Grand potential of free fermions on a three-dimensional net with coordination 5, 6 and 9 at T = 1/2

The infinite net has sites A, B and C in each cell (r₁,r₂,r₃). The bonds are A–B(−1,0,0), A–C, A–C(0,−1,0), A–C(0,0,−1), A–C(0,−1,−1), B–B(0,1,0), B–B(0,0,1), B–C, C–C(0,1,0), C–C(0,0,1) and their translates, where a bare letter means cell 0. Spinless fermions hop with the one-particle matrix h, whose elements are −1 on every bond, with site energies −1 on A, C and 1 on B measured from the chemical potential. With Boltzmann's constant 1, bound W = −1/6 − T ln 2 − Ω, where Ω is the grand potential per site.

Bounds are rounded outwards (lower ones down, upper ones up), and the gaps between them come from the printed numbers. The factor by which the site weights grow is rounded up to a multiple of 1/2.

Over h's eigenvalues ε, Ω = ⟨ε⟩/2 − T⟨ln 2cosh(ε/2T)⟩. So W is the mean of g(x) = (1/2) ln cosh(√x) over the spectrum of x = h². As a sum of T ln(1 + x/ν²) over Matsubara frequencies ν, g has derivatives of alternating sign. The absolute entries of h map the site weights (2, 2, 3) to (16, 15, 25), at most 17/2 times as much, so x ≤ 289/4.

Summing the squares in a row of hᵏ gives the diagonal of h²ᵏ.
At A, h²: 6×1² = 6; h⁴: 6² + 4×4² + 4×2² + 21×1² = 137; h⁶: 4×26² + 22² + 4×13² + 11² + 8×9² + 4×7² + 4×5² + 8×3² + 16×2² + 33×1² = 5098.
At B, h²: 7×1² = 7; h⁴: 7² + 12×2² + 16×1² = 113; h⁶: 19² + 4×17² + 15² + 11² + 4×7² + 4×6² + 8×5² + 20×3² + 20×2² + 20×1² = 2683; h⁸: 113² + 4×69² + 4×56² + 4×44² + 8×36² + 5×32² + 4×31² + 16² + 8×15² + 20×14² + 8×12² + 8×7² + 20×6² + 8×5² + 16×4² + 32×3² + 4×2² + 16×1² = 80449.
At C, h²: 10×1² = 10; h⁴: 10² + 8×4² + 4×3² + 4×2² + 17×1² = 297; h⁶: 42² + 4×33² + 4×26² + 19² + 4×17² + 8×9² + 8×7² + 12×5² + 8×3² + 16×2² + 21×1² = 11838.

For k = 0, 1, …, the moments mₖ = ⟨xᵏ⟩ begin 1, 23/3, 547/3, 19619/3, 833123/3, 12890581, 1894531279/3, 96161620319/3. The means of (289/4 − x)xᵏ begin 775/12, 4459/12, 79607/12, 779133/4, 86085575/12, 3598008611/12.

A Gauss, Radau or Lobatto rule replaces the spectrum by a few weighted nodes with the same moments up to order K, fixing none, one or both ends of x's range as nodes. The others are the roots of a polynomial that is orthogonal under the weight which vanishes at those ends. The rule integrates a Hermite interpolant of g, whose remainder has one sign, so rules with a node at 0 give lower bounds and the others upper bounds.
K = 1: Lobatto gives (775/867) g(0) + (92/867) g(289/4), so W ≥ 0.414.
   Gauss gives g(23/3), so W ≤ 1.040.
K = 2: Radau gives 0.6776 g(0) + (529/1641) g(547/23), so W ≥ 0.674.
   Radau gives 0.9712 g(4459/775) + 0.02877 g(289/4) ≈ 0.8322 + 0.1123, so W ≤ 0.945.
K = 3: Lobatto gives 0.6058 g(0) + 0.382621 g(17.8531) + 0.011567 g(289/4) ≈ 0 + 0.67578 + 0.04515, so W ≥ 0.720.
   Gauss, from the roots of 278x² − 11569x + 38007, gives 0.8817 g(3.596) + 0.1183 g(38.02) ≈ 0.540 + 0.324, so W ≤ 0.864.
K = 4: Radau, from the roots of 38007x² − 2107559x + 17703280, gives 0.4787 g(0) + 0.4556 g(10.32) + 0.06569 g(45.13) ≈ 0 + 0.574 + 0.198, so W ≥ 0.772.
   Radau, from the roots of x² − 34.8343x + 97.7020, gives 0.84650 g(3.0765) + 0.14887 g(31.758) + 0.004631 g(289/4) ≈ 0.4615 + 0.3679 + 0.0181, so W ≤ 0.848.

Gaps are relative to the last row's midpoint, W ≈ 0.814, and some odd K are skipped.
K | W ≥ | W ≤ | gap/W
5 | 0.784 | 0.830 | 5.7%
6 | 0.801 | 0.826 | 3.1%
7 | 0.804 | 0.820 | 2.0%
8 | 0.8093 | 0.8181 | 1.1%
10 | 0.8119 | 0.8153 | 0.42%
12 | 0.8129 | 0.8143 | 0.17%
14 | 0.81325 | 0.81377 | 0.064%
These rules and 14 exact moments took 0.5 s. The high-temperature series begins 23/12 − 547/72 + 19619/270 − 14163091/15120 ≈ −869.7, with growing terms. At K = 8, knowing only x ≤ 289/2 gives W ≤ 0.8190, and having no ceiling W ≤ 0.8197, which multiply the gap by 1.1 and 1.2.

Now reverse the hopping's sign on the A–B(−1,0,0) and A–C(0,−1,−1) bonds.
At A, h²: 6×1² = 6; h⁴: 6² + 4² + 2×2² + 21×1² = 81; h⁶: 18² + 2×16² + 14² + 11² + 6² + 9×5² + 9×3² + 12×2² + 43×1² = 1586.
At B, h²: 7×1² = 7; h⁴: 7² + 12×2² + 16×1² = 113; h⁶: 19² + 4×17² + 15² + 11² + 2×7² + 4×6² + 4×5² + 20×3² + 16×2² + 26×1² = 2475.
At C, h²: 10×1² = 10; h⁴: 10² + 4² + 2×3² + 10×2² + 19×1² = 193; h⁶: 26² + 4×23² + 19² + 18² + 2×16² + 2×9² + 2×7² + 6² + 11×5² + 13×3² + 12×2² + 33×1² = 4758.
The moments become 1, 23/3, 129, 8819/3, 234019/3, 2255141, …, first differing at m₂. With the same K for both models, it takes K = 4 to prove that this lowers Ω, by W ≥ 0.8481 against the old bound to more digits, W ≤ 0.8475.